The ground-state spin of Mn₆Cu as a three-bladed propeller of triangles

Site 1 is Cu²⁺ (s = 1/2); sites 2…7 are Mn²⁺ (s = 5/2). H = Σ J Sᵢ·Sⱼ over 9 bonds (model values, cm⁻¹):
J = 20 on 1–2, 1–3, 1–4, 1–5, 1–6, 1–7
J = 3 on 2–3, 4–5, 6–7
Without diagonalizing, which total spin from 1/2 to 31/2 has the least energy E(S)? M is the total Sᶻ.

Bounds are rounded outwards (lower ones down, upper ones up). Differences and the percentage come from the printed bounds.

Lieb–Mattis fails on the loop 1–2–3–1, with its 3 antiferromagnetic bonds. A best collinear state turns 2…7 down and frustrates 2–3, 4–5, 6–7, for an energy −206.25 + 2×56.25 = −93.75 and |M| = 29/2.

S(A) sums the spins on the sites A, and a ⊗ b → c gives the sizes of two spins and of their sum. In a coupled state Sᵢ acts as gᵢS(A) (projection theorem), with g = 1 at first. Joining A to B adds the energy K times the product S(A)·S(B), where K = Σ J gᵢgⱼ over the bonds between them:
  S₄ with S₅, 5/2 ⊗ 5/2 → 3: product (12 − 8.75 − 8.75)/2 = −2.75, K = 3, energy −8.25; g scales by 1/2 and 1/2.
  S₂ with S₃, 5/2 ⊗ 5/2 → 3: product (12 − 8.75 − 8.75)/2 = −2.75, K = 3, energy −8.25; g scales by 1/2 and 1/2.
  S₆ with S₇, 5/2 ⊗ 5/2 → 3: product (12 − 8.75 − 8.75)/2 = −2.75, K = 3, energy −8.25; g scales by 1/2 and 1/2.
  S(4,5) with S(6,7), 3 ⊗ 3 → 6: product (42 − 12 − 12)/2 = 9, K = 0, energy 0; g scales by 1/2 and 1/2.
  S(2,3) with S(4,5,6,7), 3 ⊗ 6 → 9: product (90 − 12 − 42)/2 = 18, K = 0, energy 0; g scales by (12 + 18)/90 = 1/3 and 2/3.
  S₁ with S(2…7), 1/2 ⊗ 9 → 17/2: product (80.75 − 0.75 − 90)/2 = −5, K = 6×20×(1/6) = 20, energy −100.
So min E ≤ −3×8.25 − 100 = −124.75, with S = 17/2. DMRG finds nothing lower, which leaves E(17/2) ≤ −124.75. Any sector with a lower bound above that is out.

Split H − 14.25M into solvable pieces, whose minima add up to a lower bound. M′ is a piece's own M:
  1.5 S₂·S₃ − 7.5M′ is least at 5/2 ⊗ 5/2 → 4: 1.5×1.25 − 7.5×4 = −28.125; likewise S₄·S₅ and S₆·S₇
  18.5 S₁·S(2…7) is least at 1/2 ⊗ 15 → 29/2: 18.5×(−8) = −148
  0.75 S(1,2,3)² − 6.75M′ is least at spin 7/2: 0.75×15.75 − 6.75×(7/2) = −11.8125; likewise S(1,4,5)² and S(1,6,7)²
Bonds in several pieces get their full J: 18.5 + 1.5 = 20 on 1–2; 2×1.5 = 3 on 2–3 (and bonds equivalent by symmetry). The pieces' fields total 3×6.75 = 20.25 on 1; 7.5 + 6.75 = 14.25 on 2…7. The field in excess on single spins costs at most 6×(1/2) = 3. Subtract the squares' s(s+1) terms, 41.0625. The sum is −3×28.125 − 148 − 3×11.8125 − 3 − 41.0625 = −311.875, so at M = S, E(S) ≥ −311.875 + 14.25S. That reaches −124.75 at S ≈ 13.13, and excludes S ≥ 27/2.

A moment bound minimizes ⟨H⟩ requiring only ⟨O†O⟩ ≥ 0 for spin polynomials O of a given degree (at degree 3, scalars and vectors on connected sites), and that S² acts as S(S+1) in the moments used. Optimality adds two facts about a sector's lowest state: ⟨[H, Sᵢ·Sⱼ×Sₖ]⟩ = 0, and ⟨[O, [H, O]]⟩ ≥ 0 for O = Σ c Sᵢ·Sⱼ. Certified bounds on E(S) (costs are for S = 17/2), with a dash where one wasn't run:
S | multiplets | degree 1 (3 moments, <0.1 s) ≥ | degree 2 (17, <0.1 s) ≥ | + optimality (17, 0.1 s) ≥ | + degree 3 (28, 0.2 s) ≥ | trial ≤
1/2 | 426 | −107.26 | – | – | – | –
3/2 | 790 | −123.37 | – | – | – | –
5/2 | 1050 | −137.68 | −109.78 | – | – | –
7/2 | 1184 | −150.81 | −114.79 | – | – | –
9/2 | 1190 | −162.87 | −118.78 | – | – | –
11/2 | 1086 | −173.89 | −121.78 | – | – | –
13/2 | 910 | −183.89 | −123.77 | – | – | −122.74
15/2 | 705 | −192.88 | −124.77 | −124.77 | −124.76 | −123.74
17/2 | 504 | −200.87 | −124.76 | −124.76 | −124.76 | −124.75
19/2 | 330 | −207.84 | −123.76 | −123.76 | −123.76 | −122.74
21/2 | 196 | −213.82 | −121.76 | – | – | –
23/2 | 105 | −218.79 | −118.76 | – | – | –
25/2 | 50 | −222.76 | −114.76 | – | – | –
The spins not listed are already excluded.

Degree 1 removes S = 1/2 and 3/2; degree 2 removes S = 5/2 to 13/2 and 19/2 to 25/2; optimality removes none; degree 3 removes none. E(17/2) is enclosed to 0.01 cm⁻¹ (0.0080% of 124.75). The bounds don't decide between S = 15/2 and 17/2. The trial energy for S = 15/2 is 1.01 cm⁻¹ above that for 17/2, and E(15/2) is enclosed to 1.02. The collinear 29/2 is ruled out.

Uncertified mean ⟨Sᶻᵢ⟩ at M = S = 17/2 in the last relaxation (trial state in brackets): −0.45 (−0.45) on {1}, 1.49 (1.49) on {2…7}. Over all sites they add up to M, apart from rounding.